P–H stretches of fluorophosphine with 2 quanta

In fluorophosphine (SMILES FP), take 2 P–H bonds that share their P atom, and no other motion. With Δrᵢ a bond's extension and Morse parameters a = 1.63 Å⁻¹, let xᵢ = aᵢΔrᵢ ∈ ℝ, pᵢ = −i∂/∂xᵢ and yᵢ = 1 − exp(−xᵢ). Masses, angles and B3LYP/def2-TZVPP force constants, rounded, give in cm⁻¹

H = 45.9(p₁² + p₂²) − 0.08p₁p₂ + 30000(y₁² + y₂²) − 50y₁y₂.

With eigenvalues E₀ ≤ E₁ ≤ … counted by multiplicity, enclose the cluster E₃ to E₅, in which the bonds share 2 quanta. All claims are about this model, not about experiment.

Bounds, including derived ones and the highest Ritz value, are rounded outwards (lower ones down, upper ones up), and the fraction paid for each cross term is rounded up. Percentages come from the printed numbers.

Uncoupled, the Morse levels are 2346.913(v + ½) − 45.9(v + ½)². In products of those states the cluster's diagonal energies are 6742.3 for |20⟩, |02⟩; 6834.0 for |11⟩. Moving one quantum gives elements such as ⟨20|H|11⟩ = −2.6; for harmonic bonds 1 and 2 with a single quantum it would be −0.04·25.57 − 25/25.57 = −2.0, where 25.57 is √(30000/45.9). The eigenvalues of this block are the usual local-mode estimate, and are not bounds.

To count levels, pay for each cross term out of its two squares (2|ab| ≤ a² + b²). That leaves 0.999 of the pᵢ² terms and 0.999 of the yᵢ² terms, so H is at least a sum of Morse oscillators with levels 2344.566(v + ½) − 45.8541(v + ½)². It gives E₃ ≥ 6735.6, which is 6.47 too low. But it has just 6 states with at most 2 quanta, and the lowest of the others, |03⟩, proves E₆ ≥ 8805.

That is 1971 above the highest Ritz value in those 6 products, 6834.17, so Temple's inequality, with that Ritz vector's variance, gives E₅ ≥ 6834.16. For the other levels it would divide by spacings inside the cluster. Lehmann's method needs only the outer gap: if (H − λ)(H − 8805) is negative on a j-dimensional space, then E_(6−j) > λ. The table gives the distance between Lehmann's and Ritz's bounds before rounding (but with their floating-point margins), for three levels and for the widest in the cluster, which is also given relative to the cluster's spread of 92.1.

quanta in the basis | functions | E₀ | E₃ | E₅ | widest | widest/spread | time
≤ 2 | 6 | 4.4×10⁻⁸ | 5.0×10⁻⁵ | 0.00077 | 0.00077 | 0.00084% | 20 ms
≤ 4 | 15 | 1.1×10⁻⁸ | 1.4×10⁻⁶ | 6.0×10⁻⁶ | 6.0×10⁻⁶ | 6.5×10⁻⁶% | 20 ms
≤ 6 | 28 | 1.6×10⁻⁸ | 2.2×10⁻⁸ | 1.1×10⁻⁷ | 1.1×10⁻⁷ | 1.2×10⁻⁷% | 20 ms
≤ 8 | 45 | 2.2×10⁻⁸ | 9.0×10⁻⁹ | 1.2×10⁻⁸ | 1.2×10⁻⁸ | 1.3×10⁻⁸% | 40 ms

The best enclosures are 2323.94372 ≤ E₀ ≤ 2323.94373 and the following. The last column is the Ritz state's weight on products with all quanta in one bond, uncertified.

level | enclosure | block's eigenvalue | which is | weight
E₃ | [6742.07461, 6742.07462] | 6742.074643 | too high | 1.00
E₄ | [6742.36594, 6742.36595] | 6742.366445 | too high | 1.00
E₅ | [6834.16076, 6834.16077] | 6834.161331 | too high | 0.002

The same calculation encloses the lower clusters. The lowest 2 levels of a cluster span [3.7662, 3.7663] with 1 quantum and [0.29132, 0.29134] with 2. So for these P–H bonds the span provably shrinks from 1 to 2 quanta.

Gaps and ratios use the printed bounds unless stated. Intermediate decimals and uncertified values are each rounded from full precision.